Is there a complete gap above band 2 of a square lattice with plane group p4?

An atom in the infinite continuum has H = −∇² + V with

V = 1.5 cos x cos y − 0.6 (cos 2x + cos 2y) + 0.5 [cos(2x + y) + cos(x − 2y)].

Lengths are in units of a/2π and energies of (2πħ/a)²/2m, for a square of side a. Reciprocal vectors G = (h, j) have integer entries, and |G|² = h² + j². Bound Δ = min E₃(k) − max E₂(k), over the whole Brillouin zone of the primitive cell.

Bounds are rounded outwards (lower ones down, upper ones up), and squared distances are rounded up. Percentages and bounds on Δ come from the printed numbers, unless marked “before rounding” or “by slope”.

Term by term V ≥ −(1.5×1 + 0.6×2 + 0.5×2) = −3.7, and subdividing the cell proves V ≥ v = −2.71. Treated as separate oscillators (uncertified), the wells give Δ ≈ 1.7.

well at (in units of π) | per primitive cell | V | curvatures κ | quanta √(2κ) | lowest level
(0, 1) | 2 | −2.70 | 1.40, 6.40 | 1.67, 3.58 | −0.08
(1, 1) | 1 | −0.70 | 3.40, 3.40 | 2.61, 2.61 | 1.91

Symmetry and time reversal leave 1/4 of the zone, a triangle with corners Γ = (0, 0), M = (1/2, 1/2) and M′ = (1/2, −1/2), where |k|² ≤ 1/2. Plane waves up to a cutoff give upper bounds. On the rest H(k) ≥ d(G) = (|G| − |k|max)² − 2.71. If every d exceeds 1.1, subtracting Σ V|G⟩⟨G|V/(d − 1.1) over them (Schur) gives a lower matrix, whose levels below 1.1 are lower bounds at every k. Where a coarse search puts the edges, the two matrices give:

G² up to | waves | least d | E₂ at Γ | E₃ at M
2 | 9 | (√4 − 0.707)² − 2.71 ≈ −1.0 | ≤ −0.073, no lower bound | ≤ 0.818, no lower bound
5 | 21 | (√8 − 0.707)² − 2.71 ≈ 1.8 | [−0.530, −0.274] | [0.447, 0.697]
13 | 45 | (√16 − 0.707)² − 2.71 ≈ 8.1 | [−0.3112, −0.3089] | [0.6354, 0.6374]
29 | 97 | (√32 − 0.707)² − 2.71 ≈ 21.8 | [−0.309993, −0.309989] | [0.636104, 0.636108]

With 97 waves, the symmetry points and corners show that Δ ≤ 0.637 + 0.31 = 0.947:

k | levels for V = 0 | lower bands, roughly | E₂ | E₃
Γ | 0, 1 (×4) | −0.55 | [−0.310, −0.309] | [0.989, 0.990]
X = (1/2, 0) | 1/4 (×2), 5/4 (×4) | −0.44 | [−0.433, −0.432] | [0.928, 0.929]
M | 1/2 (×4) | −0.42 | [−0.416, −0.415] | [0.636, 0.637]

In between, use that H(k) − |k|² is affine in k. Cut the domain into six cells and freeze the two lowest states of each centre. Their top Ritz value is at least E₂ and convex in k, so the corners prove E₂ ≤ −0.257:

corners | top Ritz value there
Γ, (1/4, 0), (1/4, −1/4) | −0.257, −0.325, −0.323
Γ, (1/4, 1/4), (1/4, 0) | −0.257, −0.323, −0.325
(1/4, −1/4), (1/2, 0), M′ | −0.332, −0.350, −0.325
(1/4, 0), (1/4, 1/4), (1/2, 0) | −0.330, −0.315, −0.390
(1/4, 0), (1/2, 0), (1/4, −1/4) | −0.330, −0.390, −0.315
(1/4, 1/4), M, (1/2, 0) | −0.332, −0.325, −0.350

For E₃, cut the domain afresh, and in each cell add to the lower matrix a large multiple of the projector on the centre's two lowest states. That has rank two, so the least eigenvalue μ is still at most E₃. For any point c, μ − |k − c|² is concave in k, so its least value at the corners bounds the whole cell. With rounded entries this gives E₃ ≥ 0.604:

corners | μ there | c | squared distance to c | least difference
Γ, (1/4, 1/4), (1/2, 0) | 0.901, 0.766, 0.871 | (0.27, 0.23) | 0.126, 0.001, 0.106 | 0.765
Γ, (1/2, 0), (1/4, −1/4) | 0.905, 0.862, 0.764 | (0.28, −0.22) | 0.127, 0.097, 0.002 | 0.762
(1/4, −1/4), (1/2, −1/4), M′ | 0.773, 0.723, 0.604 | M′ | 0.125, 0.063, 0 | 0.604
(1/4, −1/4), (1/2, 0), (1/2, −1/4) | 0.741, 0.911, 0.726 | (0.4, −0.25) | 0.023, 0.073, 0.010 | 0.716
(1/4, 1/4), (1/2, 1/4), (1/2, 0) | 0.740, 0.727, 0.915 | (0.4, 0.25) | 0.023, 0.010, 0.073 | 0.717
(1/4, 1/4), M, (1/2, 1/4) | 0.772, 0.604, 0.722 | M | 0.125, 0, 0.063 | 0.604

Conversely, E₂ ≥ −0.309993 at Γ and E₃ ≤ 0.636108 at M, so Δ ≤ 0.946101. The slack is the distance to that, as a share of its size. Now bisect the worst cell repeatedly, each half keeping its parent's bound if that is better. Here the corner values and distances aren't rounded. For comparison, the last column uses only that √(E + 2.71) has slope at most 1 in k, with at least as many cells.

cells | max E₂ ≤ | min E₃ ≥ | Δ ≥ | slack | time | Δ ≥, by slope
1 + 1 | −0.148 | 0.222 | 0.370 | 61% | 9 ms | −2.335
6 + 6 | −0.257 | 0.604 | 0.861 | 9.0% | 68 ms | −0.517
24 + 24 | −0.30988 | 0.63604 | 0.94592 | 0.019% | 0.3 s | 0.320

So 0.94592 ≤ Δ ≤ 0.946101, and the gap is complete. Before rounding, the cutoff's uncertainty in the two levels behind the upper bound makes up 3.2% of this interval. Discarding the cells whose bounds rule them out puts the maximum within 0.016 of Γ and the minimum within 0.016 of M, up to symmetry, so the gap is indirect. The oscillator estimate is about 1.8 times the gap.

The same proof at other depths gives:

V scaled by | max E₂ | min E₃ | Δ
0.25 | [0.718, 0.719] | [0.581, 0.582] | [−0.138, −0.136]
0.5 | [0.402, 0.403] | [0.636, 0.637] | [0.233, 0.235]
0.75 | [0.058, 0.059] | [0.656, 0.657] | [0.597, 0.599]
1 | [−0.309993, −0.30988] | [0.63604, 0.636108] | [0.94592, 0.946101]

The gap opens between 0.25 and 0.5 times this depth.